Blume–Capel model on the hexagonal lattice of chains, with J₁, J₂, J₃, J₄, J₅ and D

The infinite hexagonal lattice of chains consists of the integer points (x, y, z), with metric R² = 3x² + 3xy + 3y² + 2z². Each site has a spin S = 0 or ±1, and H = Σ J SᵢSⱼ + Σ D Sᵢ², counting each pair once, with couplings labelled by symmetry class.

class | R² | example | pairs per site
1 | 2 | (0,0,0) to (0,0,1) | 1
2 | 3 | (0,0,0) to (1,0,0) | 3
3 | 5 | (0,0,0) to (1,0,1) | 6
4 | 8 | (0,0,0) to (0,0,2) | 1
5 | 9 | (0,0,0) to (1,1,0) | 3

Bound the ground-state energy per site, E₀, for (J₁, J₂, J₃, J₄, J₅, D) = (4, 3, −2, 1, −1, −1), (20, −21, −2, 17, 11, 29), (12, 10, 4, 10, −11, 51) and (10, 9, 4, −6, −6, −7).

With spatial averages Q = ⟨S²⟩ and C = ⟨SᵢSⱼ⟩, the energy per site is E = J₁C₁ + 3J₂C₂ + 6J₃C₃ + J₄C₄ + 3J₅C₅ + DQ. An inequality that holds in every state of a small cluster can be averaged over all the cluster's symmetry images. That makes it a linear constraint on these moments in any configuration, periodic or not. Below, a, b, c, … are the values on a cluster's sites, in order, and brackets give the classes of their pairs. Each step adds a constraint that the last optimum violates, and minimizes E again. The steps were picked from a wider search, with the final certificate known.

For (4, 3, −2, 1, −1, −1), E = −Q + 4C₁ + 9C₂ − 12C₃ + C₄ − 3C₅. Term by term, E ≥ −30 at the moments (Q, C₁, C₂, C₃, C₄, C₅) = (1, −1, −1, 1, −1, 1).
On the triangle a (0,0,0), b (0,1,0), c (1,0,1) [ab in class 2; ac, bc in 3], the integer N = a+b−2c has ⟨N⟩ = 0 and ⟨N²⟩ = 6Q + 2C₂ − 8C₃, so N(N−1) ≥ 0 gives L₁ = 3Q + C₂ − 4C₃ ≥ 0. It was −2 at the last optimum; now linear programming gives E ≥ −24 at (1, −1, −1, 1/2, −1, 1).
On the sites of L₁, ab − ac − bc ≥ −1 in all 3³ states, so L₂ = 1 + C₂ − 2C₃ ≥ 0. It was −1; now E ≥ −18 at (1, −1, −1, 0, −1, 1).
On the right triangle a (0,0,0), b (1,0,0), c (0,0,1) [ac in 1; ab in 2; bc in 3], ab + ac + bc ≥ −1 in all 3³ states, so L₃ = 1 + C₁ + C₂ + C₃ ≥ 0. It was −1; now E ≥ −16 at (1, −1, −1/3, 1/3, −1, 1).
On (0,0,0), (0,0,1), (0,0,2) [ab, bc in 1; ac in 4], ab + ac + bc ≥ −1 in all 3³ states, so L₄ = 1 + 2C₁ + C₄ ≥ 0. It was −2; now E ≥ −14 at (1, −1, −1/3, 1/3, 1, 1).
The certificate is E + 14 = 7L₂ + 2L₃ + L₄ + (1 − Q) + 3(1 − C₅), in which no term is negative. From above, a search of periodic cells suggests S = −1 where 2x − 2y + 3z ≡ 0, 1, 2 mod 6; otherwise S = +1 (6-site cell). Per cell SᵢSⱼ sums to −6 over 6, −6 over 18, 12 over 36, 6 over 6 and 18 over 18 pairs, which matches the optimum, so E₀ = −14.
Relative to the ordering energy (a uniformly random configuration’s energy minus this one’s), −2/3 + 14 = 40/3, the gap went 120%, 75%, 30%, 15%, 0, and dropping one constraint reopens it to 53% (L₂), 15% (L₃) or 15% (L₄). For general couplings the multipliers are J₂ − 2J₃ on L₂, 2J₂ + 2J₃ on L₃, J₄ on L₄, −D on (1 − Q), J₁ − 2J₂ − 2J₃ − 2J₄ on (1 + C₁) and −3J₅ on (1 − C₅). Varying J₅ alone, the proof holds for J₅ ≤ 0. Above 0 the structure is beaten by S = −1 where y + z ≡ 0 mod 2; otherwise S = +1 (2-site cell), with moments (1, −1, −1/3, 1/3, 1, −1/3).

For (20, −21, −2, 17, 11, 29), E = 29Q + 20C₁ − 63C₂ − 12C₃ + 17C₄ + 33C₅. With L₁ to L₄, E ≥ −116 at (0, 0, 1, 1/4, −1, −1).
On (0,0,0), (1,0,0) [in class 2], (a−b)(a−b−1) ≥ 0 gives L₅ = Q − C₂ ≥ 0. It was −1; now E ≥ −96 at (1, 0, 1, 1, −1, −1).
On (0,0,0), (1,0,0), (1,1,0) [ab, bc in 2; ac in 5], (2b−a−c)(2b−a−c−1) ≥ 0 gives L₆ = 3Q − 4C₂ + C₅ ≥ 0. It was −2; now E ≥ −123/2 at (1, 0, 1/2, 3/4, −1, −1).
On (0,0,0), (1,0,1), (0,0,2) [ab, bc in 3; ac in 4], (2b−a−c)(2b−a−c−1) ≥ 0 gives L₇ = 3Q − 4C₃ + C₄ ≥ 0. It was −1; now E ≥ −117/2 at (1, 0, 1/2, 1/2, −1, −1).
On the sites of L₇, a² + c² − ab + 2ac − bc ≥ 0 in all 3³ states, so L₈ = Q − C₃ + C₄ ≥ 0. It was −1/2; now E ≥ −335/6 at (1, −1/3, 1/2, 2/3, −1/3, −1).
On the centred triangle a (1,−1,0), b (−1,0,0), c (0,0,0), d (0,1,0) [ac, bc, cd in 2; ab, ad, bd in 5], 2c² + ab − 2ac + ad − 2bc + bd − 2cd ≥ −1 in all 3⁴ states, so L₉ = 1 + 2Q − 6C₂ + 3C₅ ≥ 0. It was −3; now E ≥ −212/9 at (2/3, −7/18, −1/9, 4/9, −2/9, −1).
On a (0,0,−1), b (1,−1,0), c (−1,0,0), d (0,0,0), e (0,1,0), f (0,0,1) [ad, df in 1; bd, cd, de in 2; ab, ac, ae, bf, cf, ef in 3; af in 4; bc, be, ce in 5], N = a−b−c+d−e+f has ⟨N⟩ = 0 and ⟨N²⟩ = 6Q + 4C₁ − 6C₂ − 12C₃ + 2C₄ + 6C₅, so N(N−1) ≥ 0 gives L₁₀ = 3Q + 2C₁ − 3C₂ − 6C₃ + C₄ + 3C₅ ≥ 0. It was −13/3; now E ≥ −20 at (3/4, 0, −1/12, −1/4, −1, −1).
The certificate is E + 20 = 9L₄ + 6L₈ + 10L₉ + L₁₀ + (1 + C₄). Take S = −1 where y − z ≡ 0, 1 mod 4; otherwise S = +1 (4-site cell). Per cell SᵢSⱼ sums to 0 over 4, 4 over 12, 0 over 24, −4 over 4 and −4 over 12 pairs, and the moments are (1, 0, 1/3, 0, −1, −1/3), so E₀ = −20.
Relative to the ordering energy, 58/3 + 20 = 118/3, the gap went 244%, 193%, 106%, 98%, 91%, 9.0%, 0, and dropping one constraint reopens it to 46% (L₄), 8.9% (L₈), 70% (L₉) or 9.0% (L₁₀). The simpler choice of S = 0 everywhere has moments (0, 0, 0, 0, 0, 0), so the certificate's nonzero terms are L₄ = 1, L₉ = 1 and 1 + C₄ = 1, and it lies 9·1 + 10·1 + 1 = 20 above the lower bound.

For (12, 10, 4, 10, −11, 51), E = 51Q + 12C₁ + 30C₂ + 24C₃ + 10C₄ − 33C₅. With L₁ to L₁₀, E ≥ −85 at (0, 1, −1, −1, −1, 1).
On (0,0,0), (1,1,0) [in class 5], (a−b)(a−b−1) ≥ 0 gives L₁₁ = Q − C₅ ≥ 0. It was −1; now E ≥ −52 at (0, 1, −1, −1, −1, 0).
On the sites of L₅, a² + b² + 2ab ≥ 0 in all 3² states, so L₁₂ = Q + C₂ ≥ 0. It was −1; now E ≥ −34 at (0, 0, 0, −1, −1, 0).
On the sites of L₇, a² + c² + ab + 2ac + bc ≥ 0 in all 3³ states, so L₁₃ = Q + C₃ + C₄ ≥ 0. It was −2; now E ≥ −24 at (1, 1, −1, −1, 0, 1).
On (0,0,0), (1,0,0), (0,1,0) [all pairs in class 2], ab + ac + bc ≥ −1 in all 3³ states, so L₁₄ = 1 + 3C₂ ≥ 0. It was −2; now E ≥ −52/3 at (1/3, 1/3, −1/3, −1, 2/3, 1/3).
On a (0,0,−1), b (0,0,0), c (1,0,0), d (0,1,0), e (0,0,1), add these lines, whose means follow the arrows:
  2(a² + b² + e²) + c² + d² → 8Q
  4(ab + be) → 8C₁
  3(bc + bd) + 2cd → 8C₂
  3(ac + ad + ce + de) → 12C₃
  4ae → 4C₄
Over 3⁵ states the least sum is 0, so L₁₅ = 2Q + 2C₁ + 2C₂ + 3C₃ + C₄ ≥ 0. It was −5/3; now E ≥ −7 at (1/3, 1, −1/3, −5/6, 1/2, 1/3).
On a (0,0,0), b (1,0,0), c (0,1,0), d (0,0,1), e (1,0,1), f (0,1,1), add:
  a² + b² + c² + d² + e² + f² → 6Q
  2(ad + be + cf) → 6C₁
  2(ab + ac + bc + de + df + ef) → 12C₂
  2(ae + af + bd + bf + cd + ce) → 12C₃
Over 3⁶ states the least sum is 0, so L₁₆ = Q + C₁ + 2C₂ + 2C₃ ≥ 0. It was −1; now E ≥ −14/3 at (2/3, 0, −1/3, 0, −2/3, 2/3).
The certificate is E + 14/3 = L₈ + 33L₁₁ + 5L₁₃ + (14/3)L₁₄ + 4L₁₅ + 4L₁₆. Take S = −1 where 4x − 4y + 3z ≡ 0, 2, 5, 7 mod 12; S = +1 for 1, 6, 8, 11; otherwise S = 0 (12-site cell). Per cell SᵢSⱼ sums to 0 over 12, −12 over 36, 0 over 72, −8 over 12 and 24 over 36 pairs, which matches the optimum, so E₀ = −14/3.
Relative to the ordering energy, 34 + 14/3 = 116/3, the gap went 208%, 122%, 76%, 50%, 33%, 6.0%, 0, and dropping one constraint reopens it to 0.77% (L₈), 73% (L₁₁), 10% (L₁₃), 14% (L₁₄), 1.1% (L₁₅) or 6.0% (L₁₆). As Q = 2/3 + L₈ − (2/3)L₁₄ − L₁₅ + 2L₁₆, any configuration within ε of E₀ has 2/3 − (1/4)ε ≤ Q ≤ 2/3 + ε.

For (10, 9, 4, −6, −6, −7), E = −7Q + 10C₁ + 27C₂ + 24C₃ − 6C₄ − 18C₅. With L₁ to L₁₆, E ≥ −46 at (1, 1, −1/3, −2/3, 1, 1).
On the sites of L₁, ab + ac + bc ≥ −1 in all 3³ states, so L₁₇ = 1 + C₂ + 2C₃ ≥ 0. It was −2/3; now E ≥ −134/3 at (1, 1/3, −1/3, −1/3, 1, 1).
The certificate is E + 134/3 = (5/3)L₁₄ + 10L₁₆ + 2L₁₇ + 17(1 − Q) + 6(1 − C₄) + 18(1 − C₅). Take S = −1 where 2x − 2y + 3z ≡ 0, 1, 3 mod 6; otherwise S = +1 (6-site cell). Per cell SᵢSⱼ sums to 2 over 6, −6 over 18, −12 over 36, 6 over 6 and 18 over 18 pairs, which matches the optimum, so E₀ = −134/3.
Relative to the ordering energy, −14/3 + 134/3 = 40, the gap went 3.3%, 0, and dropping one constraint reopens it to 8.3% (L₁₄), 17% (L₁₆) or 3.3% (L₁₇). For general couplings the multipliers are (3J₂ − J₁ − 3J₃)/3 on L₁₄, J₁ on L₁₆, 3J₃ − J₁ on L₁₇, J₁ − D on (1 − Q), −J₄ on (1 − C₄) and −3J₅ on (1 − C₅). Varying D alone, the proof holds for D ≤ 10.

The searches whose results were kept took 1 s.